The Neumann gap of a polyomino of 22 squares

· · · · A · · ·
· · · · B · · ·
· · · · C D E F
G · H · I · · ·
J K L M N O P ·
· Q R S T U · ·
· · V · · · · ·

With ∂ψ/∂n = 0 on the boundary of these 22 unit squares, the continuum −∇² has λ₁ = 0. Bound λ₂. Refine the bounds with high-order elements.

Bounds are rounded outwards (lower ones down, upper ones up). Widths come from the printed bounds.

Let m be the mean of ψ on a square. Over adjacent pairs, Σ(m − m′)² ≤ ∫|∇ψ|², and the variance within the squares is at most ∫|∇ψ|²/π². Adding the variances between and within them gives 1/λ₂ ≤ 1/a + 1/π², where a is the gap of the squares' graph Laplacian.

Dropping KQ, LR, MS and OU leaves a tree. Join every pair of squares by its path. By Cauchy–Schwarz, 22/a is at most the largest total length of the paths through one link.

link | smaller side | sizes | each side's summed distances to it | total length
IN | ABCDEFI | 7, 15 | 15, 37 | 7×15 + 15×15 + 7×37 = 589
CI | ABCDEF | 6, 16 | 9, 52 | 6×16 + 16×9 + 6×52 = 552
MN | GHJKLM | 6, 16 | 12, 41 | 6×16 + 16×12 + 6×41 = 534
NT | QRSTUV | 6, 16 | 10, 43 | 6×16 + 16×10 + 6×43 = 514
LM | GHJKL | 5, 17 | 7, 57 | 5×17 + 17×7 + 5×57 = 489
ST | QRSV | 4, 18 | 5, 60 | 4×18 + 18×5 + 4×60 = 402
KL | GJK | 3, 19 | 3, 75 | 3×19 + 19×3 + 3×75 = 339
RS | QRV | 3, 19 | 2, 78 | 3×19 + 19×2 + 3×78 = 329
CD | DEF | 3, 19 | 3, 71 | 3×19 + 19×3 + 3×71 = 327
JK | GJ | 2, 20 | 1, 94 | 2×20 + 20×1 + 2×94 = 248
DE | EF | 2, 20 | 1, 90 | 2×20 + 20×1 + 2×90 = 240
BC | AB | 2, 20 | 1, 74 | 2×20 + 20×1 + 2×74 = 208
NO | OP | 2, 20 | 1, 56 | 2×20 + 20×1 + 2×56 = 172
GJ | G | 1, 21 | 0, 114 | 21 + 114 = 135
EF | F | 1, 21 | 0, 110 | 21 + 110 = 131
QR | Q | 1, 21 | 0, 98 | 21 + 98 = 119
RV | V | 1, 21 | 0, 98 | 21 + 98 = 119
AB | A | 1, 21 | 0, 94 | 21 + 94 = 115
HL | H | 1, 21 | 0, 80 | 21 + 80 = 101
OP | P | 1, 21 | 0, 76 | 21 + 76 = 97
TU | U | 1, 21 | 0, 68 | 21 + 68 = 89

So a ≥ 22/589 and λ₂ ≥ 0.0372. The full Laplacian has the diagonal (1, 2, 3, 2, 2, 1, 1, 1, 2, 2, 3, 4, 3, 4, 3, 1, 2, 4, 3, 3, 2, 1). With 0.0688 taken off it, the pivots are 0.931, 0.857, 1.76, 1.36, 1.20, 0.097, 0.931, 0.931, −0.256, 0.857, 1.76, 2.29, 2.49, 7.44, 2.80, 0.574, 1.20, 2.02, 1.66, 2.08, 0.757, 0.0015. Only I's is negative, so a > 0.0688 and λ₂ ≥ 0.0683. From above, try a bilinear ψ with these corner values:

  ·   ·   ·   ·  18  18   ·   ·   ·
  ·   ·   ·   ·  17  17   ·   ·   ·
  ·   ·   ·   ·  14  15  17  20  21
−13 −14  −9  −9   9  11  17  20  21
−13 −13 −10  −8   0   1  −2  −2   ·
−13 −12 −10  −7  −4  −2  −2  −2   ·
  · −11 −10  −8  −5  −3  −2   ·   ·
  ·   ·  −9 −10   ·   ·   ·   ·   ·

Summed from A to V, ∫|∇ψ|² = (6 + 40 + 136 + 136 + 54 + 6 + 4 + 10 + 556 + 4 + 40 + 40 + 220 + 88 + 36 + 0 + 16 + 40 + 60 + 30 + 4 + 12)/6 = 769/3, ∫ψ² = (11028 + 8950 + 5470 + 8164 + 12348 + 15132 + 6322 + 2920 + 1270 + 5854 + 4576 + 2776 + 916 + 100 + 72 + 144 + 4168 + 2776 + 1326 + 456 + 184 + 3084)/36 = 24509/9 and ∫ψ = 0. Without its mean, ψ gives λ₂ ≤ 0.0942. On triangles of diameter h, Crouzeix–Raviart elements with Liu's correction, and conforming linear ones, give these lower and upper bounds:

h | edges | lower | upper | width/upper | time
1 | 151 | 0.0747 | 0.0946 | 21% | 9 ms
1/2 | 566 | 0.0797 | 0.0878 | 9.2% | 20 ms
1/4 | 2188 | 0.0820 | 0.0852 | 3.8% | 40 ms
1/8 | 8600 | 0.0829 | 0.0842 | 1.5% | 0.3 s (also bounding λ₃ to λ₆)

The finest mesh also proves λ₃ ≥ ρ = 0.242. For a normalized trial state u of energy Λ < ρ and a field σ with div σ = −Λu and σ·n = 0 on the walls, let η² = ∫|σ − ∇u|². Lehmann–Goerisch gives 1/λ₂ ≤ 1/Λ + ρη²/(Λ²(ρ − Λ)).

degree | triangles | η² | lower | upper Λ | width/upper | time
2 | 88 | 0.00254 | 0.0815 | 0.08533 | 4.5% | 20 ms
3 | 352, graded | 3.2×10⁻⁵ | 0.083518 | 0.083567 | 0.059% | 50 ms
4 | 616, graded | 9.2×10⁻⁷ | 0.0835429 | 0.0835444 | 0.0018% | 0.1 s